Temple's bound with a proved gap for a 12-site piece of the triangular lattice in the Hubbard model

The sites, with one orbital each, lie on a triangular grid:

 1   2   3   4
   5       6
     7   8   9
  10      11  12

The 17 nearest-neighbour bonds are 1–2–3–4, 7–8–9, 11–12, 1–5, 2–5, 3–6, 4–6, 5–7, 6–8, 6–9, 7–10, 8–11, 9–11 and 9–12. The Hamiltonian is H = −t Σ hᵢⱼ + U Σ nᵢ↑nᵢ↓, where hᵢⱼ = Σσ (c†ᵢσ cⱼσ + h.c.) hops along a bond. Here t = 1 and U = 2, so energies are in units of t.

With four electrons and total spin 0, this finite lattice model has 1,716 multiplets, with energies E₀ ≤ E₁ ≤ …. We bound E₀ from both sides, using only products of the Hamiltonian with vectors.

Bounds are rounded outwards: lower ones (including Temple's ρ) down, and upper ones (the mean energies) up. Differences and percentages come from the printed numbers.

Temple's inequality says that a state with mean energy m and variance σ² gives E₀ ≥ m − σ²/(ρ − m), provided that m < ρ ≤ E₁. It follows from ⟨(H − E₀)(H − ρ)⟩ ≥ 0. A Ritz value for E₁ is an upper bound, so it can't serve as ρ. But the repulsion is positive, so no level Eⱼ falls as U grows, and at U = 0 all are known. The one-electron levels are −3.2195, −2.3303, −1.8132, −1.1839, −0.1526, 0.4549, 0.5516, 0.7783, 1.3367, 1.5909, 1.7594 and 2.2276. Listing their occupations from the lowest up, the free singlets begin:

level | occupations | energy
E₀ | 22 | −11.0996
E₁ | 211 | −10.5825
E₂ | 202 | −10.0654
E₃ | 2101 | −9.9532
E₄ | 121 | −9.6933
E₅ | 2011 | −9.4361

The free E₁ gives ρ = −10.583, but at U = 2 the best trial state has m = −10.4470657, which is above it. So start from E₂ ≥ −10.066 and raise U in steps, with the start and the steps planned from the numerical low spectrum up to the final U. Eⱼ ≥ x means that at most j levels lie below x, so finding i of them in a window under x leaves at most j − i below the window, there and at all larger U. Residuals verify each value to 10⁻⁴ (0.01 s in all, without the planning).

U | known | eigenvalues found below that | conclusion
1.7 | E₂ ≥ −10.066 | −10.0698 | E₁ ≥ −10.070

So ρ = −10.070 is valid at U = 2. The trial states are Lanczos vectors grown from the free ground singlet, which has Σ⟨nᵢ↑nᵢ↓⟩ = 0.0360 + 0.0796 + 0.0188 + 0.0035 + 0.0635 + 0.0329 + 0.0058 + 0.0493 + 0.0780 + 0.0001 + 0.0390 + 0.0127 = 0.4192, and so m ≈ −11.0996 + 2×0.4192. The tridiagonal matrix begins with −10.26, −2.09, −2.52, 1.99, −0.92 on its diagonal and 1.13, 2.49, 5.46, 5.44 beside it. Lehmann's bound is Temple's for the vector of the same Krylov space that makes it highest. Widths are shares of the 0.187 that m gains in all.

Lanczos steps | m ≥ E₀ | σ² | ρ − m | Temple | width | Lehmann | width
0 | −10.260 | 1.28 | 0.190 | −17.0 | 3604% | −17.0 | 3604%
1 | −10.414 | 0.1123 | 0.344 | −10.75 | 180% | −10.72 | 164%
2 | −10.430 | 0.0645 | 0.360 | −10.61 | 96% | −10.54 | 59%
3 | −10.4383 | 0.0276 | 0.3683 | −10.514 | 40% | −10.482 | 23%
4 | −10.4429 | 0.0128 | 0.3729 | −10.478 | 19% | −10.461 | 9.7%
6 | −10.44599 | 0.00309 | 0.37599 | −10.4543 | 4.4% | −10.4501 | 2.2%
8 | −10.44668 | 0.000793 | 0.37668 | −10.4488 | 1.1% | −10.44766 | 0.52%
10 | −10.446903 | 0.000342 | 0.376903 | −10.44782 | 0.49% | −10.44720 | 0.16%
12 | −10.446998 | 0.000183 | 0.376998 | −10.44749 | 0.26% | −10.44711 | 0.060%
15 | −10.4470597 | 0.0000311 | 0.3770597 | −10.447143 | 0.045% | −10.447078 | 0.0098%
20 | −10.4470657 | 0.00000014 | 0.3770657 | −10.447067 | 0.00070% | −10.447066 | 0.00016%

Taking E₀ ≈ −10.4470657, after one step the upper bound is off by 0.033 and Temple's by 0.30. The inequality allows the admixed states to sit at ρ, 0.377 above E₀, while their typical excitation energy σ²/(m − E₀) is 0.1123/0.033 ≈ 3.4. The numerical E₁ ≈ −10.004 in place of ρ would narrow Temple's last bracket by a factor of 1.18. Temple's last bound is −10.447067, and Lehmann's best gives −10.447066 ≤ E₀ ≤ −10.4470657. This singlet is nondegenerate, with the next at least 0.3770657 higher.